Magnetization steps of spins 1/2 on a 16-site fragment of the simple cubic lattice

All 16 sites have spin s = 1/2. H = Σ J Sᵢ·Sⱼ over 25 bonds:
J = 1 on 1–2, 1–3, 1–8, 2–4, 2–9, 3–4, 3–10, 4–5, 4–6, 4–11, 5–7, 5–12, 6–7, 6–13, 7–14, 8–9, 8–10, 8–15, 9–11, 10–11, 11–12, 11–13, 12–14, 13–14, 14–16
Bound the lowest energy E(S) of each total spin. With M the total Sᶻ, which M are provably the ground state's in H − hM?

Bounds on E(S) are rounded outwards (lower ones down, upper ones up), and the largest ε is rounded up. Gaps, steps and percentages come from the printed numbers.

The polarized state has E(8) = 25×0.25 = 6.25. A magnon Σ uᵢS⁻ᵢ lowers this by ε if εuᵢ = Σⱼ J sⱼ(uᵢ − uⱼ). Here Σⱼ J sⱼ is 1.5 on {1,2,3,5,6,7,9,10,12,13}, 2.5 on {4,11}, 2 on {8,14} and 0.5 on {15,16}, which leads to ε(ε − 1)²(ε − 2)²(ε⁵ − 7ε⁴ + (69/4)ε³ − 18ε² + (59/8)ε − 7/8)(ε⁶ − 12ε⁵ + (225/4)ε⁴ − (521/4)ε³ + (1235/8)ε² − (173/2)ε + 17) = 0. The largest ε is just under 3.7288. Magnons are bosons whose hard cores and SᶻSᶻ repulsion (J > 0) only raise the energy, so E(8 − k) ≥ 6.25 − 3.7288k, and ε is the saturation field.

For S = 3, split H − (495/293)M into solvable pieces, whose minima add up to a lower bound. S(A) sums the spins on the sites A, and a ⊗ b → c gives the sizes of two spins and of their sum. M′ is a piece's own M:
  (315/586) S₂·S₉ − (315/586)M′ is least at 1/2 ⊗ 1/2 → 0: (315/586)×(−3/4) − (315/586)×0 = −945/2344; likewise S₃·S₁₀, S₅·S₁₂ and S₆·S₁₃
  (153/293) S₈·S₁₅ − (153/293)M′ is least at 1/2 ⊗ 1/2 → 0: (153/293)×(−3/4) − (153/293)×0 = −459/1172; likewise S₁₄·S₁₆
  (29/293) S₂·S(1,9) − (87/586)M′ is least at 1/2 ⊗ 1 → 1/2: (29/293)×(−1) − (87/586)×(1/2) = −203/1172; likewise S₃·S(1,10), S₅·S(7,12) and S₆·S(7,13)
  (151/586) S₄·S(2,3,5,6,11) is least at 1/2 ⊗ 5/2 → 2: (151/586)×(−7/4) = −1057/2344
  (45/293) S₈·S(1,15) − (135/586)M′ is least at 1/2 ⊗ 1 → 1/2: (45/293)×(−1) − (135/586)×(1/2) = −315/1172; likewise S₁₄·S(7,16)
  (95/293) S₈·S(1,9,10,15) is least at 1/2 ⊗ 2 → 3/2: (95/293)×(−3/2) = −285/586; likewise S₁₄·S(7,12,13,16)
  (22/293) S₁₁·S(9,12) − (33/293)M′ is least at 1/2 ⊗ 1 → 1/2: (22/293)×(−1) − (33/293)×(1/2) = −77/586; likewise S₁₁·S(9,13), S₁₁·S(10,12) and S₁₁·S(10,13)
  (195/586) S₁₁·S(4,9,10,12,13) is least at 1/2 ⊗ 5/2 → 2: (195/586)×(−7/4) = −1365/2344
  (375/586) S(1,4)·S(2,3) − (375/586)M′ is least at 1 ⊗ 1 → 0: (375/586)×(−2) − (375/586)×0 = −375/293; likewise S(4,7)·S(5,6)
  (153/586) S(1,9)·S(2,8) − (153/586)M′ is least at 1 ⊗ 1 → 0: (153/586)×(−2) − (153/586)×0 = −153/293; likewise S(1,10)·S(3,8), S(5,14)·S(7,12) and S(6,14)·S(7,13)
  (30/293) S(2,11)·S(4,9) − (30/293)M′ is least at 1 ⊗ 1 → 0: (30/293)×(−2) − (30/293)×0 = −60/293; likewise S(3,11)·S(4,10), S(4,12)·S(5,11) and S(4,13)·S(6,11)
  (243/586) S(8,11)·S(9,10) − (243/586)M′ is least at 1 ⊗ 1 → 0: (243/586)×(−2) − (243/586)×0 = −243/293; likewise S(11,14)·S(12,13)
Bonds in several pieces get their full J: 375/586 + 153/586 + 29/293 = 1 on 1–2; 95/293 + 2×153/586 + 45/293 = 1 on 1–8; 375/586 + 151/586 + 30/293 = 1 on 2–4; 315/586 + 153/586 + 30/293 + 29/293 = 1 on 2–9; 195/586 + 151/586 + 4×30/293 = 1 on 4–11; 243/586 + 95/293 + 153/586 = 1 on 8–9; 153/293 + 95/293 + 45/293 = 1 on 8–15; 243/586 + 195/586 + 30/293 + 2×22/293 = 1 on 9–11 (and bonds equivalent by symmetry). The pieces' fields total 375/586 + 2×153/586 + 135/586 + 2×87/586 = 495/293 on 1, 7; 375/586 + 315/586 + 153/586 + 87/586 + 30/293 = 495/293 on 2, 3, 5, 6; 2×375/586 + 4×30/293 = 495/293 on 4; 153/293 + 243/586 + 2×153/586 + 135/586 = 495/293 on 8, 14; 315/586 + 243/586 + 153/586 + 87/586 + 2×33/293 + 30/293 = 495/293 on 9, 10, 12, 13; 2×243/586 + 4×33/293 + 4×30/293 = 495/293 on 11; 153/293 + 135/586 = 441/586 on 15, 16. The field missing on single spins costs at most 2×(549/586)×(1/2) = 549/586. The sum is −4×945/2344 − 2×459/1172 − 4×203/1172 − 1057/2344 − 2×315/1172 − 2×285/586 − 4×77/586 − 1365/2344 − 2×375/293 − 4×153/293 − 4×60/293 − 2×243/293 − 549/586 = −16667/1172, so at M = S, E(S) ≥ −16667/1172 + (495/293)S.

A moment bound minimizes ⟨H⟩ requiring only ⟨O†O⟩ ≥ 0 for spin polynomials O of a given degree, and that S² acts as S(S+1) in the moments used. From degree 2 it also uses two facts about a sector's lowest state: ⟨[H, Sᵢ·Sⱼ×Sₖ]⟩ = 0, and ⟨[O, [H, O]]⟩ ≥ 0 for O = Σ c Sᵢ·Sⱼ. At S = 3 the sizes are 39 (<0.1 s) and 1190 (3 s) moments. Certified bounds on E(S), with the pieces retuned for each S:
S | multiplets | magnons ≥ | pieces ≥ | degree 1 ≥ | degree 2 ≥ | trial ≤
7 | 15 | 2.521 | 2.450 | −9.686 | 2.521 | 2.522
6 | 104 | −1.208 | −1.250 | −12.277 | −0.606 | −0.532
5 | 440 | −4.937 | −4.605 | −14.410 | −3.402 | −3.261
4 | 1260 | −8.666 | −7.355 | −16.107 | −5.604 | −5.425
3 | 2548 | −12.394 | −9.153 | −17.395 | −7.268 | −7.073
2 | 3640 | −16.123 | −9.750 | −18.311 | −8.441 | −8.287
1 | 3432 | −19.852 | −9.750 | −18.571 | −9.127 | −9.060
0 | 1430 | −23.581 | −9.750 | −17.645 | −8.933 | −8.852

Relative to the spectrum's width, about 6.25 + 9.06 = 15.31, the worst gaps to the trial energies are 96.2% for magnons (at S = 0), 14% for pieces (at S = 3), 80% for degree 1 (at S = 7) and 1.3% for degree 2 (at S = 3).

M = S is lowest wherever its trial energy − hS is below the lower bound − hS′ of every other spin S′. That proves these steps below saturation:
  M = 1 between h = 0 and −8.441 + 9.06 = 0.619
  M = 2 between h = −8.287 + 9.127 = 0.84 and −7.268 + 8.287 = 1.019
  M = 3 between h = −7.073 + 8.441 = 1.368 and −5.604 + 7.073 = 1.469
  M = 4 between h = −5.425 + 7.268 = 1.843 and −3.402 + 5.425 = 2.023
  M = 5 between h = −3.261 + 5.604 = 2.343 and −0.606 + 3.261 = 2.655
  M = 6 between h = −0.532 + 3.402 = 2.87 and 2.521 + 0.532 = 3.053
  M = 7 between h = 2.522 + 0.606 = 3.128 and 6.25 − 2.522 = 3.728
The widest of these, at 1/8 of the full M, spans 17% of the saturation field. With the upper and lower bounds swapped, the same test shows that S = 0 is never lowest at any h ≥ 0. The graph is bipartite, so Lieb–Mattis gives S = 1 at h = 0 without any numerics.